The equation of state of the Hubbard model with correlated hopping on the distorted diamond chain

Spin-½ electrons move on an infinite one-dimensional lattice with sites A, B and C in each cell. Each cell's bonds, with the far end's cell offset in brackets, are of two types:
  α (strong sides): A–B, C–A(1), with t = 1, κ = 0.4
  β (weak sides): A–C, B–A(1), with t = 0.5, κ = 0.2
Coordination numbers are 4 for A, and 2 for B and C.

  H = Σ_bonds [−t T_ij + κ(X_ij + X_ji)] + Σ_sites U d_i,

with T_ij = Σ_σ (c†_iσ c_jσ + h.c.), n_i = n_i↑ + n_i↓, d_i = n_i↑ n_i↓ and X_ij = Σ_σ (c†_iσ c_jσ + h.c.) n_i,−σ. Here U = 2. Let e(n) be the ground-state energy per site at n electrons per site. What do bounds on it prove about the chemical potential, the charge gap at n = 1 and phase separation?

Bounds are rounded outwards (lower ones down, upper ones up), the lines' intercepts down and trial values Φ up. Percentages come from the printed numbers.

Lower bounds come from Anderson's argument. In a symmetry-averaged state equivalent terms have equal means, so one cell of H − μ Σ n_i has the same mean as any cluster operator h with the same total coefficient for each type of term. That mean is at least the lowest level of h over all particle numbers. The equivalent sites are B ~ C. The coefficients are optimized on the sites A0 B0 C0 A1, and then on A0 B0 C0 A1 B1 C1 A2, there with T_ij and S_i·S_j allowed on further pairs (S_i the spin at i), in 1 s a point. Sites are named by position, so B1 is site B of cell 1. Upper bounds are from matrix-product states of bond dimension up to 56. The gap between the two is given relative to the energy that the upper bound gains over uncorrelated sites, filled at random so as to minimize just the on-site terms.

At n = 1, with sites numbered from 1 as listed, the coefficients on four sites, at μ = 1.02, round to
  h = −2(T_12 + T_34)/2 − (T_13 + T_24)/2 + 0.8(X_12 + X_43)/2 + 0.8(X_21 + X_34)/2 + 0.4(X_13 + X_42)/2 + 0.4(X_24 + X_31)/2 + 2(d_1 + d_4)/2 + 4(d_2 + d_3)/2 − 1.02(n_1 + n_4)/2 − 2.04(n_2 + n_3)/2.
With 0, 1, 2, … electrons the lowest levels are about 0.00, −2.29, −3.98, −4.34, −4.423, −3.54, −2.53, −1.24, −0.12. The proved minimum gives e ≥ [−4.4229 + 1.02 × 3]/3 = −0.4543.

The table's other lower bounds, including all those on 7 sites, come from separate certificates that are not shown. Unless stated otherwise, what follows uses the better lower bound in each row. Each certificate holds at every density, as a line of slope μ below e(n).
n | lower bound, 4 sites | lower bound, 7 sites | upper bound | uncorrelated sites | gap | the better bound's line
1/6 | −0.3536 | −0.3413 | −0.3283 | 0 | 4.0% | −0.0535 − 1.727n
1/3 | −0.6174 | −0.5773 | −0.5524 | 0 | 4.5% | −0.2703 − 0.921n
1/2 | −0.8011 | −0.6648 | −0.6327 | 0 | 5.1% | −0.5528 − 0.224n
2/3 | −0.7189 | −0.6358 | −0.6165 | 0 | 3.1% | −0.9785 + 0.514n
5/6 | −0.6049 | −0.5108 | −0.4865 | 0 | 5.0% | −1.27 + 0.911n
1 | −0.4543 | −0.3178 | −0.3079 | 0 | 3.2% | −1.9288 + 1.611n
4/3 | 0.2936 | 0.3474 | 0.3573 | 0.6667 | 3.2% | −2.5313 + 2.159n
5/3 | 1.1159 | 1.1460 | 1.1541 | 1.3333 | 4.5% | −3.0457 + 2.515n
11/6 | 1.5579 | 1.5713 | 1.5748 | 1.6667 | 3.8% | −3.1441 + 2.572n
Exactly, e(0) = 0 and e(2) = 2.

Since e is convex, its slopes on either side of n lie between those of any chords to a lower and a higher density. The best chords give:
  n = 1/6: μ ≥ (−0.3413 − 0)/(1/6) ≥ −2.05 and μ ≤ (−0.5524 + 0.3413)/(1/6) ≤ −1.26
  n = 1/3: μ ≥ (−0.5773 + 0.3283)/(1/6) ≥ −1.50 and μ ≤ (−0.6327 + 0.5773)/(1/6) ≤ −0.33
  n = 1/2: μ ≥ (−0.6648 + 0.5524)/(1/6) ≥ −0.68 and μ ≤ (−0.6165 + 0.6648)/(1/6) ≤ 0.29
  n = 2/3: μ ≥ (−0.6358 + 0.6327)/(1/6) ≥ −0.02 and μ ≤ (−0.4865 + 0.6358)/(1/6) ≤ 0.90
  n = 5/6: μ ≥ (−0.5108 + 0.6165)/(1/6) ≥ 0.63 and μ ≤ (−0.3079 + 0.5108)/(1/6) ≤ 1.22
  n = 1: μ ≥ (−0.3178 + 0.4865)/(1/6) ≥ 1.01 and μ ≤ (0.3573 + 0.3178)/(1/3) ≤ 2.03
  n = 4/3: μ ≥ (0.3474 + 0.3079)/(1/3) ≥ 1.96 and μ ≤ (1.1541 − 0.3474)/(1/3) ≤ 2.43
  n = 5/3: μ ≥ (1.1460 − 0.3573)/(1/3) ≥ 2.36 and μ ≤ (2 − 1.1460)/(1/3) ≤ 2.57
  n = 11/6: μ ≥ (1.5713 − 1.1541)/(1/6) ≥ 2.50 and μ ≤ (2 − 1.5713)/(1/6) ≤ 2.58
The charge gap at n = 1, the jump of the slope, is at most 2.03 − 1.01 = 1.02. Chords cannot show that it is positive.

If two densities coexist, e is linear between them. That rules out these pairs, and any that enclose them:
  0 and 1/3: mixed with weights 1/2 and 1/2, they have energy at least −0.2887, but e(1/6) ≤ −0.3283;
  1/6 and 1/2: mixed with weights 1/2 and 1/2, they have energy at least −0.5031, but e(1/3) ≤ −0.5524;
  1/3 and 2/3: mixed with weights 1/2 and 1/2, they have energy at least −0.6066, but e(1/2) ≤ −0.6327;
  1/2 and 5/6: mixed with weights 1/2 and 1/2, they have energy at least −0.5878, but e(2/3) ≤ −0.6165;
  2/3 and 1: mixed with weights 1/2 and 1/2, they have energy at least −0.4768, but e(5/6) ≤ −0.4865;
  5/6 and 4/3: mixed with weights 2/3 and 1/3, they have energy at least −0.2248, but e(1) ≤ −0.3079;
  1 and 5/3: mixed with weights 1/2 and 1/2, they have energy at least 0.4141, but e(4/3) ≤ 0.3573;
  4/3 and 11/6: mixed with weights 1/3 and 2/3, they have energy at least 1.1633, but e(5/3) ≤ 1.1541.

At a given μ the density minimizes e − μn. A line a + sn and a trial value Φ of e − μn then require a + (s − μ)n ≤ Φ.
  At μ = −1 the state with n = 1/3 reaches −0.2190, so n ≥ (−0.2190 + 0.0535)/(−1.727 + 1) ≥ 0.22 and n ≤ (−0.2190 + 0.5528)/(−0.224 + 1) ≤ 0.44.
  At μ = 0 the state with n = 1/2 reaches −0.6327, so n ≥ (−0.6327 + 0.2703)/(−0.921) ≥ 0.39 and n ≤ (−0.6327 + 0.9785)/0.514 ≤ 0.68.
  At μ = 1 the state with n = 5/6 reaches −1.3198, so n ≥ (−1.3198 + 0.9785)/(0.514 − 1) ≥ 0.70 and n ≤ (−1.3198 + 1.9288)/(1.611 − 1) ≤ 1.00.
  At μ = 1.5 the state with n = 1 reaches −1.8079, so n ≥ (−1.8079 + 1.2700)/(0.911 − 1.5) ≥ 0.91 and n ≤ (−1.8079 + 1.9288)/(1.611 − 1.5) ≤ 1.09.